Bounds on the lowest ²A₁ and ⁴B₂ levels of BeH₃⁴⁺ (75° rhombus, R = 1.25 bohr)

Three electrons move in the continuum around fixed nuclei: H(1), Be, H(2) and H(3) go round a rhombus of side R, whose angle at H(1) is 75°, where R = 1.25. In atomic units Ĥ = h₁ + h₂ + h₃ + 1/r₁₂ + 1/r₁₃ + 1/r₂₃, with h = −∇²/2 − 1/r_H(1) − 4/r_Be − 1/r_H(2) − 1/r_H(3). Energies omit the nuclear repulsion, 2·1/1.25 + 2·4/1.25 + 4/1.522 + 1/1.983 ≈ 11.132. The point group is C2v, with H(1) at (0, 0.99, −0.33), Be at (0, 0, 0.43), H(2) at (0, −0.99, −0.33) and H(3) at (0, 0, −1.09). In each of the sectors ²A₁ (totally symmetric) and ⁴B₂ (transforming like y), the levels are E₀ ≤ E₁ ≤ …, with each multiplet counted once. Enclose E₀.

Bounds are rounded outwards (lower ones and ρ down, upper ones up). Percentage gaps come from the printed numbers.

The simplest bound unites the centres. With the hydrogen-like g_A = −∇²/2 − 7/r_A, h = (1/7)g_H(1) + (4/7)g_Be + (1/7)g_H(2) + (1/7)g_H(3), so dropping the repulsion and filling each g's shells gives at least −55.125 for doublets (1s² 2s) and −36.75 for quartets (1s 2s 2p). The states of h below −1.1 are counted by the eigenvalues above 1 of its Birman–Schwinger kernel. Expanding that in 2024 Sturmians, with a bound on the rest, shows that eigenvalue number 31 is at most 0.973, so there are only 30: 13×a₁ + 7×b₂ + 7×b₁ + 3×a₂. Gaussian orbitals |i⟩ approximate those, and 4×a₁ + 2×b₂ + b₁ more allow for correlation. Bounds on their residuals prove h ≥ Σ eᵢ|i⟩⟨i| − 1.1(1 − P), where P projects on all 37. These are the main ones used below, with their radius about the centre of charge, their mean inverse distance from each kind of centre (which shows where they sit) and their e:

orbital | √⟨r²⟩ | ⟨1/r_H(1)⟩ | ⟨1/r_Be⟩ | ⟨1/r_H(3)⟩ | e
1a₁ | 0.600 | 0.81 | 3.99 | 0.67 | −10.274
2a₁ | 1.07 | 1.01 | 1.08 | 1.23 | −4.970
1b₂ | 1.17 | 1.07 | 1.04 | 0.70 | −4.476
1b₁ | 1.20 | 0.71 | 1.10 | 0.65 | −3.957
3a₁ | 1.5 | 0.63 | 1.10 | 0.51 | −3.588
4a₁ | 1.6 | 0.75 | 0.77 | 1.17 | −2.984
2b₂ | 1.6 | 0.77 | 0.79 | 0.67 | −2.772
5a₁ | 1.8 | 0.71 | 0.73 | 0.61 | −2.535
1a₂ | 1.9 | 0.62 | 0.62 | 0.53 | −2.395

Without repulsion a configuration has its bare energy, the sum of its e. Bazley's projection restores part of the repulsion: by Cauchy–Schwarz, 1/r₁₂ is at least the operator that is (Q r₁₂ Q)⁻¹ on a set Q of orbital pairs and 0 elsewhere. One use of it is to split Ĥ into pairs, as half the sum of hᵢ + hⱼ + 2/rᵢⱼ. Each term is then above −13.622 (³A₁) as a triplet and −16.473 (¹A₁) as a singlet. That gives (3/4)(−13.622 − 16.473) ≥ −22.572 for doublets, which have on average 3/2 pairs of each kind, and (3/2)(−13.622) ≥ −20.433 for quartets, whose three pairs are all triplets. With the three projected repulsions kept together, a state with an electron outside P is only known to lie above the other two electrons' bound plus that electron's −1.1. That is a ceiling on the bounds, at −18.421 − 1.1 = −19.521 for doublets and −14.404 − 1.1 = −15.504 for quartets. With all pairs in Q, the sectors with the lowest bounds are:

sector | lowest configuration | bare | configurations | E₀ ≥
²A₁ | (1a₁)² 2a₁ | −10.274 − 10.274 − 4.970 = −25.518 | 4682 | −21.721
²B₂ | (1a₁)² 1b₂ | −10.274 − 10.274 − 4.476 = −25.024 | 4314 | −21.179
²B₁ | (1a₁)² 1b₁ | −10.274 − 10.274 − 3.957 = −24.505 | 4118 | −20.642
²A₂ | (1a₁)² 1a₂ | −10.274 − 10.274 − 2.395 = −22.943 | 3758 | −19.737
⁴B₂ | 1a₁ 2a₁ 1b₂ | −10.274 − 4.970 − 4.476 = −19.720 | 1995 | −17.375
⁴B₁ | 1a₁ 2a₁ 1b₁ | −10.274 − 4.970 − 3.957 = −19.201 | 1915 | −16.835
⁴A₁ | 1a₁ 2a₁ 3a₁ | −10.274 − 4.970 − 3.588 = −18.832 | 2035 | −16.649
⁴A₂ | 1a₁ 1b₂ 1b₁ | −10.274 − 4.476 − 3.957 = −18.707 | 1825 | −16.289

The next bare energies in ²A₁ are (1a₁)² 3a₁ at −24.136, (1a₁)² 4a₁ at −23.532 and (1a₁)² 5a₁ at −23.083. The next bare energies in ⁴B₂ are 1a₁ 1b₂ 3a₁ at −18.338, 1a₁ 2a₁ 2b₂ at −18.016 and 1a₁ 1b₂ 4a₁ at −17.734. With Q limited to pairs of the lowest orbitals (67 s in all), the ceiling and the first two levels' bounds are:

orbitals | ²A₁ ceiling | E₀ ≥ | E₁ ≥ | ⁴B₂ ceiling | E₀ ≥ | E₁ ≥
2 | −19.794 | −22.283 | −22.099 | −15.851 | −18.956 | −18.340
3 | −19.792 | −22.281 | −22.095 | −15.579 | −17.540 | −17.534
4 | −19.789 | −22.278 | −22.091 | −15.579 | −17.540 | −17.534
6 | −19.752 | −22.036 | −21.188 | −15.559 | −17.516 | −17.232
9 | −19.741 | −22.008 | −20.965 | −15.548 | −17.483 | −16.629
13 | −19.735 | −21.992 | −20.718 | −15.542 | −17.456 | −16.207
30 | −19.714 | −21.959 | −20.676 | −15.533 | −17.435 | −16.173
33 | −19.681 | −21.905 | −20.638 | −15.522 | −17.416 | −16.163
37 | −19.521 | −21.721 | −20.442 | −15.504 | −17.375 | −16.109

For a normalized ψ of K symmetrized correlated Gaussians, λ = ⟨Ĥ⟩ is an upper bound and r = (Ĥ − λ)ψ is the residual. If λ < ρ ≤ E₁, then (Ĥ − E₀)(Ĥ − ρ) ≥ 0, which gives Temple's E₀ ≥ λ − ‖r‖²/(ρ − λ). Even with half its kinetic energy, h is certified to stay above −19.8. So with T the electrons' kinetic energy and any s > 0, Ĥ + c ≥ (T + s)/2 for c = 59.4 + s/2. Dividing the product by Ĥ + c discounts the residual's short wavelengths, and gives the weighted bound E₀ ≥ λ − μ(ρ + c)/(ρ − λ) for a certified μ ≥ 2⟨r|(T + s)⁻¹|r⟩. Both norms are rounded up far enough to cover the rounding of λ.

²A₁ has ρ = −20.442, s = 20 and c = 69.4:

K | λ | ‖r‖² | μ | Temple's bound | weighted bound | seconds
4 | −21.264 | 85.7 | 0.242 | −125.6 | −35.678 | 0.2
8 | −21.385 | 63.9 | 0.128 | −89.2 | −28.031 | 0.4
16 | −21.436 | 45.0 | 0.0588 | −66.8 | −24.333 | 1.1
32 | −21.465 | 25.3 | 0.0189 | −46.2 | −22.370 | 3.2
64 | −21.474 | 13.4 | 0.00459 | −34.5 | −21.692 | 13
128 | −21.4759 | 6.60 | 0.00116 | −27.86 | −21.5309 | 60
256 | −21.4764 | 3.61 | 0.000249 | −24.97 | −21.4882 | 250

In the last row ρ − λ = 1.0344, so the weighted bound subtracts 0.000249·48.958/1.0344 ≤ 0.0118.

⁴B₂ has ρ = −16.109, s = 20 and c = 69.4:

K | λ | ‖r‖² | μ | Temple's bound | weighted bound | seconds
4 | −17.083 | 54.5 | 0.225 | −73.1 | −29.394 | 0.3
8 | −17.225 | 41.9 | 0.123 | −54.8 | −23.099 | 0.8
16 | −17.293 | 25.3 | 0.0474 | −38.7 | −19.427 | 2.0
32 | −17.320 | 14.9 | 0.0181 | −29.7 | −18.117 | 6.0
64 | −17.329 | 9.68 | 0.00517 | −25.27 | −17.555 | 18
128 | −17.3321 | 5.73 | 0.00149 | −22.02 | −17.3971 | 60
256 | −17.3328 | 2.51 | 0.000361 | −19.39 | −17.3486 | 240

In the last row ρ − λ = 1.2238, so the weighted bound subtracts 0.000361·53.291/1.2238 ≤ 0.0158.

Here are the lower bounds together. In brackets is each one's gap to the best upper bound, relative to the ionization energy (the ion's ground energy, from a separate trial function, less this level's upper bound: −18.211 + 21.476 = 3.265 for ²A₁) and the mean electron repulsion (2.235 for ⁴B₂).

method | ²A₁ | ⁴B₂
united centres | −55.125 (1031%) | −36.75 (869%)
bare | −25.518 (124%) | −19.720 (107%)
pairs | −22.572 (34%) | −20.433 (139%)
Bazley, 37 orbitals | −21.721 (7.5%) | −17.375 (1.9%)
Temple | −24.97 (107%) | −19.39 (92%)
weighted | −21.4882 (0.36%) | −17.3486 (0.71%)
E₀ ∈ | [−21.4882, −21.4764] | [−17.3486, −17.3328]

⁴B₂ − ²A₁ is in [4.1278, 4.1554], and the first row whose bound on ⁴B₂ proves that order is "bare". Adding at least 11.132 for the centres puts ²A₁ above −10.357, at least 3.740 above separated ground-state Be²⁺ + H + H⁺ + H⁺ (at most −(4 − 5/16)² − 1/2 ≤ −14.097, by a screened 1s² trial function). Adding at least 11.132 for the centres puts ⁴B₂ above −6.217, at least 2.783 above separated ground-state Be³⁺ + H + H + H⁺ (−8 − 1/2 − 1/2 = −9). The lowest doublet is ²A₁, as the same methods give ²B₂ ≥ −21.179, ²B₁ ≥ −20.642 and ²A₂ ≥ −19.737. The lowest quartet is ⁴B₂, as the same methods give ⁴B₁ ≥ −16.835, ⁴A₁ ≥ −16.649 and ⁴A₂ ≥ −16.289. The last trial functions have these means, which are not bounds (Σ runs over the electrons or their pairs, and equivalent centres are averaged):

state | kinetic energy | r₁₂ | Σ1/rᵢⱼ | Σ1/r_H(1) | Σ1/r_Be | Σ1/r_H(3)
²A₁ | 15.456 | 1.22 | 3.729 | 2.565 | 8.222 | 2.641
⁴B₂ | 11.912 | 1.58 | 2.235 | 2.842 | 5.803 | 2.583